A stack of four layers of electrons and holes

Fermions with the Coulomb interaction fill parallel planes, each with density 1/(πr_s²) and a neutralizing background in that plane, with no tunnelling. In Hartree units, we bound the ground-state energy per particle, ε, for d = 8, 20 and 40.

Layer | Height z | Charge | r_s | Flavours | Principal masses
1 | 0 | −1 | 20 | 1 | 1, 9
2 | d | −1 | 40 | 4 | 1
3 | 3d | 1 | 15 | 4 | 1
4 | 5d | 1 | 15 | 4 | 2

Bounds on ε are rounded outwards (lower ones down, upper ones up). Gaps and the trial's gain come from the printed numbers.

A layer with ν flavours has kinetic energy at least t = 1/(ν m r_s²), and its Fermi sea has the exchange energy −8/(3π√ν r_s), with m the masses' geometric mean and exchange reduced by the ellipse. From above, each layer is independently a sea, a polarized sea or a crystal (a polarized determinant of Gaussians on a triangular lattice). Let x be its share of the particles.

Layer | Share x | t | Exchange | Best state | Kinetic | Potential
1 | 36/173 | 0.000833 | −0.0394 | crystal | 0.00385 | −0.05139
2 | 9/173 | 0.000156 | −0.0106 | crystal | 0.00205 | −0.02602
3 | 64/173 | 0.00111 | −0.0283 | crystal | 0.00890 | −0.06627
4 | 64/173 | 0.000556 | −0.0283 | crystal | 0.00615 | −0.06852
So Σxt = 0.00080 and ε ≤ −0.0554.

From below (Onsager, Lieb–Narnhofer), smear each charge of layer i, and its background, over a ball of radius Rᵢ, and let zᵢⱼ be the layers' distances. By Newton's theorem that can only lower repulsion, and leaves attraction alone if Rᵢ + Rⱼ ≤ zᵢⱼ. The smeared energy is positive, once the self-energies 3x/(5R) are added. A sheet's potential is −2πn|z|, so unsmearing the backgrounds costs xᵢ⟨|zᵢⱼ + h − h′| − zᵢⱼ⟩/r_s,j² for each ordered pair of layers, h and h′ being heights in their balls. Within a layer that's 18xR/(35r_s²). For hollow shells 3/5 and 18/35 become 1/2 and 2/3.

d = 8 | 1 | 2 | 3 | 4
R | 13.8 | 5.8 | 10.2 | 15.3
R/r_s | 0.69 | 0.15 | 0.68 | 1.0
self-energy | 0.00905 | 0.00538 | 0.02176 | 0.01451
own background | 0.00369 | 0.00010 | 0.00862 | 0.01294
Opposite charges about touch for 1–3 (13.8 + 10.2 ≤ 24) and 2–3 (5.8 + 10.2 ≤ 16). The overlap 3–4 (10.2 + 15.3 > 16) costs 0.00030 and 1–2 (13.8 + 5.8 > 8) costs 0.00018. So ε ≥ 0.00080 − 0.05070 − 0.02535 − 0.00048, which certifies −0.0758.

d = 20 | 1 | 2 | 3 | 4
R | 20.7 | 23.9 | 16.1 | 16.2
R/r_s | 1.0 | 0.60 | 1.1 | 1.1
self-energy | 0.00603 | 0.00131 | 0.01379 | 0.01370
own background | 0.00554 | 0.00040 | 0.01361 | 0.01370
Opposite charges about touch for 2–3 (23.9 + 16.1 ≤ 40). The overlap 1–2 (20.7 + 23.9 > 20) costs 0.00024. So ε ≥ 0.00080 − 0.03483 − 0.03325 − 0.00024, which certifies −0.0676.

d = 40 | 1 | 2 | 3 | 4
R | 21.4 | 37.4 | 16.2 | 16.2
R/r_s | 1.1 | 0.94 | 1.1 | 1.1
self-energy | 0.00583 | 0.00083 | 0.01370 | 0.01370
own background | 0.00573 | 0.00063 | 0.01370 | 0.01370
The overlap 1–2 (21.4 + 37.4 > 40) costs 0.00003. So ε ≥ 0.00080 − 0.03406 − 0.03376 − 0.00003, which certifies −0.0671.

ε ≥ | d = 8 | d = 20 | d = 40
equal shells | −0.0824 (R = 8) | −0.0709 (R = 13.9) | −0.0708 (R = 14)
unequal shells | −0.0749 | −0.0703 | −0.0698
unequal balls | −0.0758 | −0.0676 | −0.0671
best gap/0.0562, the trial's gain over Σxt | 35% | 22% | 21%